Two-sided bounds on the two lowest Pᵉ levels of charges −3, −1, +4 with masses 1, 1, ∞

Particles 1, 2 and 3 have charges −3, −1, +4 and masses 1, 1, ∞, and move in continuous space. With ħ = 1,
H = p₁²/2 + p₂²/2 − 12/r₁ − 4/r₂ + 3/r₁₂,
where r₁ and r₂ are measured from particle 3.
The Pᵉ sector has L = 1 and even parity. It has no s orbitals, so its continuum starts at E∞ = −18, the 2p energy of the pair (1, 3). Enclose its lowest levels E₁ ≤ E₂, relative to the binding energies Bₖ = E∞ − Eₖ.

Bounds and the final ranges are rounded outwards (lower ends down, upper ends up). Gaps, shortfalls and percentages come from the printed numbers, unless stated otherwise.

Dropping the repulsion. Removing the positive term 3/r₁₂ lowers every level and leaves the hydrogenic energies −72/n₁² − 8/n₂², of which those with both particles above 2p lie in the continuum. So E₁ ≥ −20.0000 (2p2p), E₂ ≥ −18.8889 (2p3p), E₃ ≥ −18.5000 (2p4p) and E₄ ≥ −18.3200 (2p5p). Particle 1's orbital is named first, and the two are coupled to L = 1. The radial functions begin 2p ∝ r₁ exp(−6r₁), 2p ∝ r₂ exp(−2r₂), 3p ∝ r₂(1 − (2/3)r₂) exp(−(4/3)r₂), 4p ∝ r₂(1 − r₂ + 0.2r₂²) exp(−r₂) and 5p ∝ r₂(1 − 1.2r₂ + 0.384r₂² − 0.0341r₂³) exp(−0.8r₂).

Bazley's projection. Part of the repulsion can be put back: summed over the lowest j of these states, Cauchy–Schwarz gives 1/r₁₂ ≥ Σ |m⟩(D⁻¹)ₘₙ⟨n| with Dₘₙ = ⟨m|r₁₂|n⟩. For 2p2p, 2p3p, 2p4p and 2p5p,
D ≈ [1.33, −0.424, −0.175, −0.105; −0.424, 3.16, −0.930, −0.379; −0.175, −0.930, 5.77, −1.59; −0.105, −0.379, −1.59, 9.14],
3D⁻¹ ≈ [2.40, 0.375, 0.153, 0.0697; 0.375, 1.07, 0.207, 0.0848; 0.153, 0.207, 0.589, 0.113; 0.0697, 0.0848, 0.113, 0.352],
whose diagonal keeps 87%, 85%, 82% and 76% of their mean repulsions 2.75, 1.26, 0.721 and 0.465. Adding such a matrix, unrounded, to the j energies and diagonalizing gives the bounds below, for some of the j tried. States left out keep their energies, and are named in brackets where they set a bound.
j | up to | E₁ ≥ | E₂ ≥ | E₃ ≥
1 | 2p2p | −18.8889 (2p3p) | −18.5000 (2p4p) | −18.3200 (2p5p)
2 | 2p3p | −18.5000 (2p4p) | −18.3200 (2p5p) | −18.2223 (2p6p)
3 | 2p4p | −18.3200 (2p5p) | −18.2223 (2p6p) | −18.1633 (2p7p)
4 | 2p5p | −18.2223 (2p6p) | −18.1633 (2p7p) | −18.1373
6 | 2p7p | −18.1373 | −18.1250 (2p8p) | −18.0988 (2p9p)
9 | 2p10p | −18.1373 | −18.0662 (2p11p) | −18.0591
10 | 2p11p | −18.1373 | −18.0591 | −18.0556 (2p12p)
12 | 2p13p | −18.1373 | −18.0591 | −18.0409 (2p14p)
13 | 2p14p | −18.1373 | −18.0591 | −18.0356 (2p15p)
14 | 2p15p | −18.1373 | −18.0591 | −18.0328
15 | 2p16p | −18.1373 | −18.0591 | −18.0328

Temple and Lehmann. Take the bound on E₃ as ρ = −18.0328. No level lies between E₂ and ρ, so (H − E₂)(H + 18.0328) ≥ 0. Any ψ with ⟨H⟩ < −18.0328 and variance σ² then gives E₂ ≥ ⟨H⟩ − σ²/(−18.0328 − ⟨H⟩). Temple's bound uses the second Rayleigh–Ritz function, and Lehmann's the function that maximizes the right-hand side, among
ψ = AP(Ω) exp(−6r₁ − 0.52r₂) + AP(Ω − 2) exp(−6r₁ − 1.8r₂) + AP(Ω − 1) exp(−6.9r₁ − 6.9r₂),
where wⱼ = xⱼ + iyⱼ, A = w₁z₂ − z₁w₂, and each P(n) is any polynomial of degree n in r₁, r₂, r₁₂ (absent for n < 0). For φ = A exp(−6r₁ − 0.52r₂), with θᵢ the angle at particle i,
Hφ/φ ≈ −18.1352 − 2.96/r₂ + 3/r₁₂,
[H, r₁₂]φ/φ ≈ −4/r₁₂ + 6 cos θ₁ + 0.52 cos θ₂,
so a factor 1 + 0.75r₁₂ cancels φ's pole at r₁₂ = 0. The table gives the Ritz upper bound, that function's variance, the two lower bounds, and the gap from Lehmann to Ritz.
Ω | terms | Ritz | σ² | Temple | Lehmann | gap/B₂ | seconds
1 | 5 | −18.028 | 0.0303 | – | – | – | 0.02
2 | 15 | −18.0537 | 0.00834 | −18.46 | −18.110 | 0.98 | 0.04
3 | 34 | −18.0571 | 0.00124 | −18.109 | −18.0663 | 0.16 | 0.08
4 | 65 | −18.05748 | 1.36e-4 | −18.0630 | −18.05780 | 0.0056 | 0.2
5 | 111 | −18.057516 | 1.074e-5 | −18.05796 | −18.057535 | 3.3e-4 | 0.5
6 | 175 | −18.0575177 | 6.44e-7 | −18.057544 | −18.0575190 | 2.3e-5 | 2
7 | 260 | −18.05751777 | 3.33e-8 | −18.0575192 | −18.05751790 | 2.3e-6 | 4
Up to Ω = 1 the Ritz value exceeds −18.0328, so no lower bound is given. Interval arithmetic certifies −18.05751790 ≤ E₂ ≤ −18.05751777, and the upper bound gives the scale B₂ ≈ 0.05752.

A certificate of 9 terms:
ψ = (1 − 0.26r₂ + 0.066r₂² − 0.0047r₁r₂ + 0.0046r₁r₁₂ − 0.0096r₂³ + 0.000017r₁r₂²) A exp(−6r₁ − 0.52r₂) + (−0.8r₂ + 0.43r₁₂) A exp(−6r₁ − 1.8r₂)
has ⟨H⟩ ≈ −18.0576 and σ² ≈ 4.74e-4. Subtracting 4.74e-4/0.0248 gives E₂ ≥ −18.077, which is 0.34 B₂ short of the upper bound. Refitting without each term in turn, with unrounded coefficients, multiplies the shortfall by 1.8, 1.4, 1.5, 1.0, 1.0, 3.1, 1.0, 1.3, 1.8. With so few terms the bound is still weaker than Bazley's −18.0591.

What mattered for E₂. With the space at Ω = 5 restricted in one way at a time, the unrounded bounds lie this far from the unrounded Ritz value at Ω = 7, in units of B₂:
restriction | terms | Ritz above | Lehmann below
full space | 111 | 2.8e-5 | 2.8e-4
without exp(−6r₁ − 1.8r₂) | 91 | 2.1e-4 | 0.043
without exp(−6.9r₁ − 6.9r₂) | 76 | 4.2e-5 | 0.0035
no r₁₂ in P | 46 | 0.0040 | 0.13
even powers of r₁₂ in P | 69 | 1.6e-4 | 0.080
P linear in r₁₂ | 77 | 4.8e-5 | 0.024
P quadratic in r₁₂ | 96 | 2.9e-5 | 0.0011
exact cusps for each exponential | 68 | 1.8e-4 | 0.022

Level 1. The lower bound on E₂, rounded down, now serves as ρ = −18.0576, with
ψ = AP(Ω) exp(−6r₁ − r₂) + AP(Ω − 1) exp(−10r₁ − 10r₂). Its first term has Hφ/φ ≈ −18.5 − 2/r₂ + 3/r₁₂.
Ω | terms | Ritz | σ² | Temple | Lehmann | gap/B₁ | seconds
0 | 1 | −18.03 | 0.135 | – | – | – | 0.01
1 | 5 | −18.11 | 0.0306 | −18.70 | −18.53 | 3.2 | 0.02
2 | 14 | −18.127 | 0.0102 | −18.28 | −18.175 | 0.36 | 0.03
3 | 30 | −18.130 | 0.00695 | −18.226 | −18.147 | 0.13 | 0.07
4 | 55 | −18.1315 | 0.00143 | −18.151 | −18.1348 | 0.025 | 0.2
6 | 140 | −18.13168 | 8.00e-5 | −18.1328 | −18.13182 | 0.0011 | 1
8 | 285 | −18.1316929 | 2.54e-6 | −18.131728 | −18.1316961 | 2.4e-5 | 4
Up to Ω = 0 the Ritz value exceeds −18.0576, so no lower bound is given. At Ω = 2, by the unrounded values, Lehmann gives up about 0.0011 in ⟨H⟩ to cut σ² from 0.0102 to 0.00334. So −18.1316961 ≤ E₁ ≤ −18.1316929, and the upper bound gives the scale B₁ ≈ 0.1317.

A certificate of 8 terms:
ψ = (1 + 0.32r₁₂ + 0.12r₂² − 0.14r₁r₂ + 0.14r₁r₁₂ − 0.08r₁₂² + 0.043r₂³ + 0.0068r₁₂³) A exp(−6r₁ − r₂)
has ⟨H⟩ ≈ −18.1294 and σ² ≈ 0.001982. Subtracting 0.001982/0.0718 gives E₁ ≥ −18.158, which is 0.20 B₁ short of the upper bound. Refitted without each term in turn, the shortfall grows by factors of 5.3, 2.4, 1.3, 1.6, 1.6, 1.7, 1.7, 1.5. With so few terms the bound is still weaker than Bazley's −18.1373.

Uncertified moments of three trial functions for E₁, where a cusp is the mean logarithmic slope of ψ/A at contact:
function | Ritz, Ω = 2 | Lehmann, Ω = 2 | Ritz, Ω = 8
⟨r₁⟩ | 0.4169 | 0.4169 | 0.4169
⟨r₂⟩ | 4.104 | 4.029 | 4.692
⟨r₁₂⟩ | 4.131 | 4.056 | 4.717
⟨1/r₁₂⟩ | 0.2927 | 0.2938 | 0.2679
cusp in r₁ (Kato's value: −6) | −5.999 | −5.999 | −6.000
cusp in r₂ (Kato's value: −2) | −8.701 | −3.199 | −2.494
cusp in r₁₂ (Kato's value: 0.75) | 0.568 | 0.372 | 0.750

Lehmann's bound on E₁ at Ω = 4, with other proved values of ρ, each rounded down, and its shortfall from the upper bound −18.1316929:
level that ρ bounds, and how | ρ | E₁ ≥ | shortfall/B₁
E₂, Bazley, j = 6 | −18.125 | −18.169 | 0.28
E₂, Bazley, j = 15 | −18.0591 | −18.1348 | 0.024
E₂, as above | −18.0576 | −18.1348 | 0.024

Bazley's slack. At j = 15, with an eigenvector of about 0.769 2p3p − 0.477 2p4p − 0.413 2p2p + 0.10 2p5p + …, the bound E₁ ≥ −18.1373 falls short of the best upper bound by 0.043 B₁. By the unrounded bounds, adding the single state 3p3p recovers 0.050% of the shortfall, 3d3d 48%, 3p4p 0.012%, 3d4d 0.59%, 4p3p 0.0026% and 4d3d 6.2%. These gains needn't add, and these states together recover 55%.

What follows. Far out, particle 2 feels −1/r, so B = 0.5/ν² defines an effective quantum number ν. The last 3 columns show how far each lower bound falls short of the best upper one, divided by that level's scale.
k | Bₖ | ν | no repulsion | Bazley | Lehmann
1 | 0.1316929 to 0.1316961 | 1.948 to 1.949 | 14 | 0.043 | 2.4e-5
2 | 0.05751777 to 0.05751790 | 2.948 to 2.949 | 14 | 0.028 | 2.3e-6